Bosons with pair hopping on the ABB chain at filling 1

Each site of the infinite ABB chain (the pattern A, B, B repeats) holds any number of bosons, n = b†b. An A site (1/3 of all) has 2 AB bonds, and a B site has 1 AB bond and 1 BB bond.
H = −Σ_AB K_ij − ¼ Σ_BB K_ij + Σ u_i, with K_ij = b_i†b_j + 0.2b_i†²b_j² + h.c. and u = (3/2)n(n − 1), to which B sites add 2n.
Bound e, the lowest energy per site at mean density ⟨n⟩ = 1.

Bounds and percentage ranges are rounded outwards (lower ends down, upper ends up). Gaps and other percentages come from the printed numbers.

Anderson's bound writes H as a sum of overlapping cluster Hamiltonians h, each at least its lowest level. A chemical potential handles the density: replacing u by v = u − 1.64n shifts e by −1.64. Each h conserves N = Σ n, so small N can be diagonalized (levels at or near the minimum are rounded down, to certified floors). For the tail of large N, h is bounded by a sum of one-site floors, since K_ij ≤ κ_i + κ_j with κ = 0.8n + 0.2n².
An AB bond, from A to B, has h = −K₁₂ + ½v₁ + 0.8v₂. On |0, 2⟩, |1, 1⟩, |2, 0⟩ it is [2.976, −√2, −0.4; −√2, −0.532, −√2; −0.4, −√2, −0.14]. For N = 0…4 the lowest levels are 0, −1.409, −2.1191, −2.1189, −1.371. For whole n the floor is 0.55n² − 2.37n ≥ n − 5.16 on A and n² − 1.712n ≥ n − 1.712 on B, so h ≥ N − 6.872, which is at least −1.872 from N = 5 on.
A BB bond has h = −¼K₁₂ + 0.2(v₁ + v₂). On |1, 1⟩, |2, 0⟩ (symmetrized) it is [0.144, −1/2; −1/2, 0.644]. For N = 0…2 the lowest levels are 0, −0.1781, −0.165. For whole n the floor is 0.25n² − 0.428n ≥ 0.3n − 0.478 on each end, so h ≥ 0.3N − 0.956, which is at least −0.056 from N = 3 on.
So e ≥ 1.64 + 2/3 × (−2.1191) + 1/3 × (−0.1781) ≥ 0.167.

For the star of bonds around an A site, let h be 0.94u − 1.33n at the centre, plus the mean of 1.4u − 1.6n − 1.74K over its 2 AB neighbours. For N = 0…5 the lowest levels are 0, −1.929, −2.621, −2.7384, −2.26, −1.127. For whole n the floor is 1.062n² − 4.132n ≥ 1.8n − 8.238 on the centre and 0.876n² − 1.146n ≥ 1.8n − 2.388 on each of 2 tips, so h ≥ 1.8N − 13.014, which is at least −2.214 from N = 6 on.
For the star of bonds around a B site, let h be 0.24u − 0.41n at the centre, plus 0.03u + 0.03n − 0.13K for its AB neighbour, plus 0.06u − 0.06n − 0.125K for its BB neighbour. For N = 0…6 the lowest levels are 0, −0.124, −0.178, −0.1833, −0.14, −0.049, 0.089, and none is below 0.273 from there to N = 9. For whole n the floor is 0.309n² − 0.494n ≥ 0.15n − 0.335 on the centre, 0.019n² − 0.119n ≥ 0.15n − 0.952 on one tip and 0.065n² − 0.13n ≥ 0.15n − 0.3 on one tip, so h ≥ 0.15N − 1.587, which is at least −0.087 from N = 10 on.
The stars add up to H with u replaced by u − 1.27n, so e ≥ 1.27 + 1/3 × (−2.7384) + 2/3 × (−0.1833) ≥ 0.235.

Trial states bound e from above. The best Gutzwiller product of one-site states that was found has probabilities P(0), P(1), … ≈ 0.081, 0.472, 0.361, 0.077, 0.008, 0.001, <0.001, … with |⟨b⟩| = 1.12 on A, and 0.364, 0.514, 0.110, 0.011, 0.001, <0.001, … with |⟨b⟩| = 0.83 on B. From its unrounded amplitudes, on-site energy 1.9654 and hopping −1.4968 give e ≤ 0.469. Products of clusters of 2 sites, holding 1/2 of the AB bonds and 1/2 of the BB bonds, give 0.421. Matrix-product states of bond dimension 2, 4, 8 and 12 give 0.354, 0.320, 0.316 and 0.315.

In the table, a cluster's bonds first have equal weights within a class, each with its share of its ends. Then each u, n and bond gets its own weight. The chemical potential is optimized for every entry. Sectors up to the listed N are certified one by one, on symmetric states, which hold the lowest level by Perron–Frobenius. An asterisk means that the tail's floor is reached, so a higher N could do better. Gaps from the reweighted bounds to 0.315 are relative to T = 1.51, the size of the hopping energy in the matrix-product state.
clusters | sites | N ≤ | states in the largest sector | e ≥ (equal) | e ≥ (reweighted) | gap | seconds
bonds | 2, 2 | 24 | 25 | 0.168 | 0.172 | 9.5% | 0.3
stars | 3, 3 | 8 | 45 | 0.227 | 0.235 | 5.3% | 0.3
4 consecutive sites | 4, 4 | 16 | 969 | 0.255 | 0.282* | 2.2% | 2
5 consecutive sites | 5, 5 | 26 | 27405 | 0.274 | 0.292 | 1.5% | 35
6 consecutive sites | 6, 6 | 23 | 98280 | 0.281 | 0.296* | 1.3% | 150

For the 6 consecutive sites, leaving the weights of n, of u or of the bonds unoptimized gives 0.288, 0.284 or 0.285. With all weights free, also making equivalent sites agree on every P(n) up to n = 4 is inconclusive, as that search ended with a weaker bound. Thus 0.296 ≤ e ≤ 0.315, and the Gutzwiller bound is too high by 10% to 12% of T.

With the hopping scaled by s, using reweighted 4 consecutive sites:
s | e ≥ | Gutzwiller e ≤ | its largest |⟨b⟩|
1/4 | 1.234 | 1.320 | 0.63
1/2 | 0.985 | 1.127 | 0.97
3/4 | 0.654 | 0.825 | 1.07
5/4 | −0.114 | 0.082 | 1.15
As e is concave in s, the true hopping energy at s = 1 is at least (−0.114 − 0.315)/0.25 = −1.716 and at most (0.315 − 0.654)/0.25 = −1.356.